Exact dimer ground states of a spin-(½, ½, 1, 1) chain with two dimers per cell

Each cell n ∈ ℤ has spins aₙ, bₙ, cₙ and dₙ of lengths ½, ½, 1 and 1 (ħ = 1), in that order. With Tₙ = aₙ + bₙ and Uₙ = cₙ + dₙ,

H = D + λV, D = Σₙ [0.5 Tₙ² + 0.5 Uₙ²], V = Σₙ [cₙ·Tₙ + 2 bₙ·Uₙ + bₙ₊₁·Uₙ].

Singlets on these dimers have energy 0. Bracket the range −λ₋ ≤ λ ≤ λ₊ in which no state is lower.

Bounds are rounded outwards (lower ones down, upper ones up), but values after ≈ are rounded to the nearest. Percentages come from the printed bounds.

If C is a spin, or a sum of spins, outside a dimer of total spin T, and has length at most ℓ, then −r T²/2 ≤ C·T ≤ ℓ T²/2, with r = 1 for ℓ = ½ and ℓ + 1 otherwise, the triplet being the worst case. H ≥ 0 as long as each dimer's term in D pays for its terms in λV.

For λ > 0, the terms of V, grouped by dimer, obey cₙ·Tₙ ≥ −2 Tₙ²/2 and (bₙ + bₙ₊₁)·Uₙ + bₙ·Uₙ ≥ −(2 + 1) Uₙ²/2, so λ₊ ≥ 1/3.

Any state with ⟨λV⟩ < 0 wins once |λ| > ⟨D⟩/|⟨V⟩|. Trial states that gained little or nothing are left out. As a product state that repeats every two cells, couple b₁ + d₁ (spin 3/2) with c₁ to total spin ½, pointing down, so that ⟨b₁·c₁⟩ = −5/6, ⟨c₁·d₁⟩ = −5/3, ⟨bᶻ₁⟩ = −5/18, ⟨dᶻ₁⟩ = −5/9 and ⟨cᶻ₁⟩ = 1/3; likewise b₂ + d₂ with c₂, pointing up; point a₁ up and a₂ down. Per cell this has ⟨D⟩ = 17/18 and ⟨V⟩ = −113/81, so λ₊ ≤ 153/226 ≈ 0.6770. The best state of a finite run, with singlets elsewhere, gives λ₊ ≤ 0.5646 on a₁…d₁ (total spin 1), 0.5283 on a₁…b₂ (1), 0.5125 on a₁…d₂ (1) and 0.5096 on a₁…b₃ (1). Sharing each term among its copies in a cluster, equally or optimally, gives these lower bounds on λ₊:

best cluster tried of each length | equal shares | optimized | short of 0.5096 by | time
c₁…d₂ | 0.392 | 0.490 | 3.8% | 0.07 s
b₁…d₂ | 0.399 | 0.491 | 3.6% | 0.1 s
a₁…d₂ | 0.436 | 0.495 | 2.9% | 0.3 s
a₁…a₃ | 0.436 | 0.495 | 2.9% | 0.7 s
d₁…a₄ | 0.436 | 0.495 | 2.9% | 8 s

So 0.495 ≤ λ₊ ≤ 0.5096. The lower bound comes from the row a₁…d₂, and the upper from the finite run a₁…b₃, by separate certificates that are not printed.

For λ < 0, the terms of −V, grouped by dimer, obey −cₙ·Tₙ ≥ −Tₙ²/2 and −(bₙ + bₙ₊₁)·Uₙ − bₙ·Uₙ ≥ −(1 + 1/2) Uₙ²/2, so λ₋ ≥ 2/3. H is also the sum of the translates of

0.5 T₂² + (1/6) U₁² + (1/3) U₂² + λ[c₂·T₂ + 2 b₂·U₂ + b₂·U₁],

which on c₁…d₂ first turns negative at |λ| = 0.8095 for total spin 1, 0.7837 for 2, 0.8554 for 3 and 0.9332 for 4 (and no sooner for any other), so λ₋ ≥ 0.783.

As a product state that repeats every cell, point a₁, b₁, c₁, d₁ up. Per cell this has ⟨D⟩ = 4 and ⟨V⟩ = 4, so λ₋ ≤ 1. Finite runs give λ₋ ≤ 0.8941 on a₁…b₂ (total spin 1), 0.8670 on a₁…d₂ (1) and 0.8437 on a₁…b₃ (2). Matrix-product states of bond dimension χ give λ₋ ≤ 1.2868/1.6155 ≤ 0.7966 (χ = 8). The shares printed above for c₁…d₂ are rounded, so its optimized bound below is higher. Clusters give these lower bounds on λ₋:

best cluster tried of each length | equal shares | optimized | short of 0.7966 by | time
c₁…d₂ | 0.683 | 0.7870 | 1.2% | 0.05 s
b₁…d₂ | 0.662 | 0.7870 | 1.2% | 0.08 s
a₁…d₂ | 0.707 | 0.7904 | 0.78% | 0.2 s
a₁…a₃ | 0.707 | 0.7904 | 0.78% | 0.6 s
a₁…b₃ | 0.723 | 0.7908 | 0.73% | 4 s

So 0.7908 ≤ λ₋ ≤ 0.7966. The lower bound comes from the row a₁…b₃, and the upper from the state with χ = 8, by separate certificates that are not printed.